A two-dimensional donor in a disc with a magnetic field: hypervirial bounds

In effective atomic units, H = ½(−i∇ + A)² − 1/r acts in the 2D continuum region r < 1.5, with ψ = 0 at r = 1.5. The vector potential A_φ = 2r describes a uniform field B = 4. States go as e^(imφ). Use moments of the density to locate E, the lowest level with m = −2, and its force on the wall at r = R = 1.5, meaning −∂E/∂R at fixed potential. Levels are counted within that sector.

Bounds, including intermediate ones, are rounded outwards (lower ones down, upper ones up), and the e at which the search starts is rounded down. Gaps come from the printed numbers.

Here ½(m/r + A_φ)² = 2/r² − 4 + 2r². With r = 1.5x and e = 4.5E, u = √r × (radial function) obeys −u″ + Qu = eu, where Q = (15/4)/x² − 3/x − 18 + (81/4)x². Let ∫u² dx = 1 and w = u′(1)². For g(0) = 0, the commutator with g∂ + ∂g gives ⟨Dg⟩ = g(1)w, where Dg = ½g‴ + 2(e − Q)g′ − Q′g. So
  g = x: w = 2e + 3⟨1/x⟩ + 36 − 81⟨x²⟩
  g = x²: w = 4e⟨x⟩ − (15/2)⟨1/x⟩ + 9 + 72⟨x⟩ − (243/2)⟨x³⟩
  g = x³: w = 6e⟨x²⟩ − 12 + 15⟨x⟩ + 108⟨x²⟩ − 162⟨x⁴⟩
  g = x⁴: w = 8e⟨x³⟩ − (21/2)⟨x⟩ + 21⟨x²⟩ + 144⟨x³⟩ − (405/2)⟨x⁵⟩
  g = x⁵: w = 10e⟨x⁴⟩ + 27⟨x³⟩ + 180⟨x⁴⟩ − 243⟨x⁶⟩
  g = x⁶: w = 12e⟨x⁵⟩ + (45/2)⟨x³⟩ + 33⟨x⁴⟩ + 216⟨x⁵⟩ − (567/2)⟨x⁷⟩
  g = x⁷: w = 14e⟨x⁶⟩ + 60⟨x⁴⟩ + 39⟨x⁵⟩ + 252⟨x⁶⟩ − 324⟨x⁸⟩
  g = x⁸: w = 16e⟨x⁷⟩ + (231/2)⟨x⁵⟩ + 45⟨x⁶⟩ + 288⟨x⁷⟩ − (729/2)⟨x⁹⟩
If Dg > 0 inside and g(1) ≤ 0, the two sides have opposite signs, so no level has that e. Dg is linear in e, so checking two energies excludes all between. The windows below are placed knowing the levels, from local-energy bounds.

The terms −4 + 2r² are at least −4. Removing the wall at r = 1.5 lowers every level, to the Coulomb level n = 2 + 1/2 = 5/2, so E ≥ −1²/(2·2.5²) − 4 = −4.080. The search therefore starts at e = −19.

g = x − 2x² + x³ has g(1) = 0 and
  x·Dg = e(2x − 8x² + 6x³) + 18 + 6x − 129x² + 27x³ + 243x⁴ − 162x⁵.
At e = −19 that is 18 − 32x + 23x² − 87x³ + 243x⁴ − 162x⁵, which stays above 2.9 on 0 < x < 1, coming closest near x = 1.
At e = −5 that is 18 − 4x − 89x² − 3x³ + 243x⁴ − 162x⁵, which stays above 1.5 on 0 < x < 1, coming closest near x = 0.66.
This excludes −19 ≤ e ≤ −5.

g = x − 3x³ + 2x⁴ has g(1) = 0 and
  x·Dg = e(2x − 18x³ + 16x⁴) + 3 + 72x − 66x² − 363x³ + 288x⁴ + 486x⁵ − 405x⁶.
At e = −5 that is 3 + 62x − 66x² − 273x³ + 208x⁴ + 486x⁵ − 405x⁶, which stays above 2.9 on 0 < x < 1, coming closest near x = 0.
At e = −1 that is 3 + 70x − 66x² − 345x³ + 272x⁴ + 486x⁵ − 405x⁶, which stays above 0.26 on 0 < x < 1, coming closest near x = 0.66.
This excludes −5 ≤ e ≤ −1.

g = x − 4x³ + 5x⁵ − 2x⁶ has g(1) = 0 and
  x·Dg = e(2x − 24x³ + 50x⁵ − 24x⁶) + 3 + 84x − 60x² − 513x³ + 90x⁴ + 1482x⁵ − 432x⁶ − 1215x⁷ + 567x⁸.
At e = −1 that is 3 + 82x − 60x² − 489x³ + 90x⁴ + 1432x⁵ − 408x⁶ − 1215x⁷ + 567x⁸, which stays above 1.9 on 0 < x < 1, coming closest near x = 1.
At e = 2 that is 3 + 88x − 60x² − 561x³ + 90x⁴ + 1582x⁵ − 480x⁶ − 1215x⁷ + 567x⁸, which stays above 0.56 on 0 < x < 1, coming closest near x = 0.57.
This excludes −1 ≤ e ≤ 2.

g = x − 13x² + 157x³ − 994x⁴ + 2776x⁵ − 3737x⁶ + 2407x⁷ − 597x⁸ has g(1) = 0 and
  x·Dg = e(2x − 52x² + 942x³ − 7952x⁴ + 27760x⁵ − 44844x⁶ + 33698x⁷ − 9552x⁸) + 201/2 − 1965x + 11856x² − 3999x³ − 150687x⁴ + 495345x⁵ − (1161975/2)x⁶ − 94869x⁷ + (1775007/2)x⁸ − 779868x⁹ + (435213/2)x¹⁰.
At e = 24 that is 201/2 − 1917x + 10608x² + 18609x³ − 341535x⁴ + 1161585x⁵ − (3314487/2)x⁶ + 713883x⁷ + (1316511/2)x⁸ − 779868x⁹ + (435213/2)x¹⁰, which stays above 1.4 on 0 < x < 1, coming closest near x = 0.74.
At e = 27 that is 201/2 − 1911x + 10452x² + 21435x³ − 365391x⁴ + 1244865x⁵ − (3583551/2)x⁶ + 814977x⁷ + (1259199/2)x⁸ − 779868x⁹ + (435213/2)x¹⁰, which stays above 0.54 on 0 < x < 1, coming closest near x = 0.39.
This excludes 24 ≤ e ≤ 27.

Local-energy bounds show that the lowest level is the only one between e = 2 and 24, with the next Δ ≈ 42.7 higher. For each degree of g, linear programs extend chains of excluded windows inwards from those two values until the steps become small, each aimed part of the way to the known level and checked exactly. On what is left, any g with g(1) = 1 puts w between the extremes of Dg.
degree | new windows | e ≥ | e ≤ | gap/Δ | w ≥ | w ≤ | seconds
4 | 0 | 2 | 24 | 0.52 | – | – | 0.05
6 | 3 | 3 | 24 | 0.49 | 19 | 60 | 0.1
8 | 12 | 9.6 | 15.0 | 0.13 | 31 | 42 | 0.3
10 | 10 | 10.44 | 11.17 | 0.017 | 32.6 | 34.1 | 0.3
12 | 13 | 10.877 | 10.933 | 0.0013 | 33.51 | 33.63 | 0.5
14 | 14 | 10.8925 | 10.8951 | 6.1e-5 | 33.5454 | 33.5504 | 0.7
The best of these give 2.42055 ≤ E ≤ 2.42114, and the force w/(2R³) = w/6.75 lies between 4.96968 and 4.97043.

The eigenfunction has e ≈ 10.89, ⟨1/x⟩ ≈ 1.8488, ⟨x⟩ ≈ 0.58724 and ⟨x²⟩ ≈ 0.36773 (uncertified), so the first relation reads w ≈ 21.78 + 5.55 + 36.00 − 29.79 ≈ 33.5.